Two unequal rooms joined by three doors

The hard box 0 < x < 7, 0 < y < 5 has a thin hard wall at x = 5, open for 0 < y < 1, 2 < y < 3 and 4 < y < 5. Bound the lowest levels of the continuum −∇².

Bounds, including those on the lowest level's shift, are rounded outwards (lower ones down, upper ones up). Gaps, percentages and the shift come from the printed numbers.

Without the wall, the first levels are 74π²/1225 = 0.5962 and 149π²/1225 = 1.200. With the doors shut, the first is 2π²/25 = 0.78957. At energy E, the mode sin qy with q = mπ/5 has κ = √(q² − E), and with unit value at the wall and zero at both ends, its slope drops there by D = κ(coth 5κ + coth 2κ).

Weinstein's method lowers the levels by relaxing ψ = 0 on the wall to the single condition ∫gψ dy = 0. Take g = 6 on (1, 1.25), 5 on (1.25, 1.75), 12 on (1.75, 2), 12 on (3, 3.25), 5 on (3.25, 3.75) and 6 on (3.75, 4), so that G = ∫g sin qy dy = [6 cos(q) − cos(5q/4) + 7 cos(7q/4) − 12 cos(2q) + 12 cos(3q) − 7 cos(13q/4) + cos(15q/4) − 6 cos(4q)]/q. At E = 0.771:

m | κ | D | G | G²/D ≤
1 | 0.613364i | −7.968 | 11.512 | −16.63
3 | 1.668 | 3.340 | 1.748 | 0.92
5 | 3.0164 | 6.033 | −7.858 | 10.24
7 | 4.3097 | 8.619 | 3.748 | 1.63
9 | 5.586 | 11.17 | −2.051 | 0.38
11 | 6.856 | 13.71 | 2.341 | 0.40
13 | 8.121 | 16.24 | 1.828 | 0.21
15 | 9.384 | 18.77 | −5.020 | 1.35
17 | 10.645 | 21.29 | 2.633 | 0.33
19 | 11.906 | 23.81 | −0.222 | 0.01

The modes that the table skips have G = 0. The later terms add at most 0.66, for a total of at most −0.5. A negative total means that the constraint removes the one level below E, so λ₁ ≥ 0.771. From above, let ψ solve −∇²ψ = Eψ in each room. Across the doors it is piecewise linear, with 0 at the ends and 1 at 0.5, 3 at 2.5 and 1 at 4.5. Its transform is F = [4 sin(q/2) − 2 sin(q) − 6 sin(2q) + 12 sin(5q/2) − 6 sin(3q) − 2 sin(4q) + 4 sin(9q/2)]/q². At E = 0.779:

m | κ | D | F | F²D ≤
1 | 0.6198515i | −14.420 | 1.79419 | −46.41
3 | 1.6656 | 3.335 | −0.641 | 1.38
5 | 3.015 | 6.030 | 2.0264 | 24.77
7 | 4.309 | 8.618 | −0.454 | 1.78
9 | 5.586 | 11.17 | 0.883 | 8.71
11 | 6.855 | 13.71 | −0.5911 | 4.80
13 | 8.120 | 16.24 | 0.132 | 0.29
15 | 9.383 | 18.77 | −0.225 | 0.96
17 | 10.645 | 21.29 | 0.020 | 0.01
19 | 11.905 | 23.81 | −0.005 | 0.01

The modes that the table skips have F = 0. The later terms add at most 1.13, for a total of at most −2.57. This has the sign of ∫|∇ψ|² − Eψ², so λ₁ ≤ 0.779. With several functions of each kind the sums become matrices, whose negative eigenvalues count the levels. The first row below starts afresh, with a constant g on each piece of wall and a single hat function in each door, and later rows subdivide these, most finely near the wall's tips.

functions g, ψ | λ₁ | λ₂ | λ₃ | λ₄ | λ₁'s gap/shift | time
2, 3 | 0.767 to 0.779 | 1.849 to 1.920 | 1.960 to 1.968 | 2.52 to 2.69 | 74% | 0.1 s
8, 7 | 0.7715 to 0.7757 | 1.879 to 1.905 | 1.963 to 1.966 | 2.587 to 2.642 | 26% | 0.1 s
16, 17 | 0.7729 to 0.7740 | 1.888 to 1.895 | 1.963 to 1.965 | 2.605 to 2.620 | 6.8% | 0.2 s
36, 41 | 0.773375 to 0.773454 | 1.891 to 1.892 | 1.963 to 1.965 | 2.611 to 2.613 | 0.49% | 0.6 s

The shift of λ₁ from the shut room is 0.01611 to 0.01620, and the table divides by the first. That is 8.3% of what removing the wall would give, with 60% of it open.